Temple and Schur bounds for Fe₅ as a ring of 5 with second-neighbour bonds

All 5 sites are Fe³⁺ (s = 5/2). H = Σ J Sᵢ·Sⱼ over 10 bonds (model values, cm⁻¹):
J = 50 on 1–5, 2–3
J = 40 on 3–4
J = 10 on 1–2, 1–3, 1–4, 2–4, 2–5, 4–5
J = 8 on 3–5
Bound E(S), the lowest energy of total spin S, and find the ground state's spin.

Bounds are rounded outwards (lower ones down, upper ones up), and the squared elements w and the terms of Schur's sum are rounded up. Errors and differences come from the printed numbers.

With S(…) summing spins, H is H₀ = 50 S₁·S₅ + 10 S₂·S₄ + 40 S(2,4)·S₃ + 10 S(1,5)·S(2,3,4) plus V = 10 S₂·S₃ − 2 S₃·S₅. If S(1,5), S(2,4) and S(2,3,4) have spins a, b and c, H₀ has Kambe's levels ε = 20 a(a+1) − 15 b(b+1) + 15 c(c+1) + 5 S(S+1) − 700. Piece by piece,
  10 S₂·S₃ ≥ −10×(5/2)×(5/2 + 1) = −87.5
  −2 S₃·S₅ ≥ −2×(5/2)×(5/2) = −12.5
So V ≥ −87.5 − 12.5 = −100.

By Weyl, a sector's nth level is at least its nth ε − 100; ρ is this bound for n = 2. Its first Kambe state has ⟨H⟩ = η ≥ E, where each bond of V adds J × projection factors × the dot product of the groups it joins. V's squared elements w to other states follow from 6j symbols, and only nonzero ones are listed. Temple gives E ≥ η − Σw/(ρ − η) if η < ρ. The Schur complement gives E ≥ L if L < ρ and Σ w/(ε − 100 − L) ≤ η − L.

S = 5/2, 111 multiplets: (a, b, c) = (0, 5, 5/2) at ε = −975, (1, 5, 5/2) at −935, (1, 4, 3/2) at −860, (2, 5, 5/2) at −855, …
  η = −975 + 10×(1/2)×(−15) + 0 = −1050, and ρ = −1035.
  To (1, 5, 5/2) at −935: w = 2²×625/48 < 52.09
  To (1, 5, 7/2) at −830: w = 2²×25/2 = 50
  To (0, 4, 5/2) at −825: w = 10²×275/144 < 191
  Temple: E ≥ −1050 − 293.09/15 ≥ −1069.54.
  Schur: L = −1054.55 works, as 52.09/19.55 + 50/124.55 + 191/129.55 ≤ 2.665 + 0.402 + 1.475 = 4.542 ≤ 4.55.

S = 3/2, 84 multiplets: (a, b, c) = (1, 5, 5/2) at ε = −960, (0, 4, 3/2) at −925, (1, 4, 3/2) at −885, (2, 5, 5/2) at −880, …
  η = −960 + 10×(1/2)×(−15) − 2×(−5/7)×(1/2)×(−7/2) = −1037.5, and ρ = −1025.
  To (2, 5, 5/2) at −880: w = 2²×30/7 < 17.15
  To (1, 4, 5/2) at −810: w = 10²×275/144 < 191
  To (2, 5, 7/2) at −775: w = 2²×96/7 < 54.86
  Temple: E ≥ −1037.5 − 263.01/12.5 ≥ −1058.55.
  Schur: L = −1039.6 works, as 17.15/59.6 + 191/129.6 + 54.86/164.6 ≤ 0.288 + 1.474 + 0.334 = 2.096 ≤ 2.1.

Diagonalization certifies −1052.6577 ≤ E(5/2) ≤ −1052.6576. Errors from that upper end, relative to η − E ≈ −1050 + 1052.6576 = 2.6576, with Schur and Ritz keeping the lowest Kambe states exactly:
  Weyl: ≥ −1075 (841%)
  Temple: ≥ −1069.54 (635%)
  1 state: ≥ −1054.55 (71%), ≤ −1050 (100%)
  2 states: ≥ −1053.14 (18%), ≤ −1051.28 (52%)
  3 states: ≥ −1053.15 (19%), ≤ −1051.28 (52%)
  5 states: ≥ −1053.06 (15%), ≤ −1051.56 (41%)
  9 states: ≥ −1052.6625 (0.18%), ≤ −1052.639 (0.70%)
  16 states: ≥ −1052.6578 (<0.01%), ≤ −1052.6571 (0.019%)
Schur's bound holds at every size, but need not rise with it.
Second-order perturbation theory, −1050 − 52.09/40 − 50/145 − 191/150 ≈ −1052.92, is too low by 9.9% of η − E.

For other spins Weyl gives E(1/2) ≥ −1000 from (1, 4, 3/2), E(7/2) ≥ −1000 from (1, 5, 5/2), E(9/2) ≥ −875 from (2, 5, 5/2), and no less for the rest. So S = 5/2 is lowest, by between −1039.6 + 1052.6576 = 13.0576 and −1037.5 + 1052.6577 = 15.1577 cm⁻¹.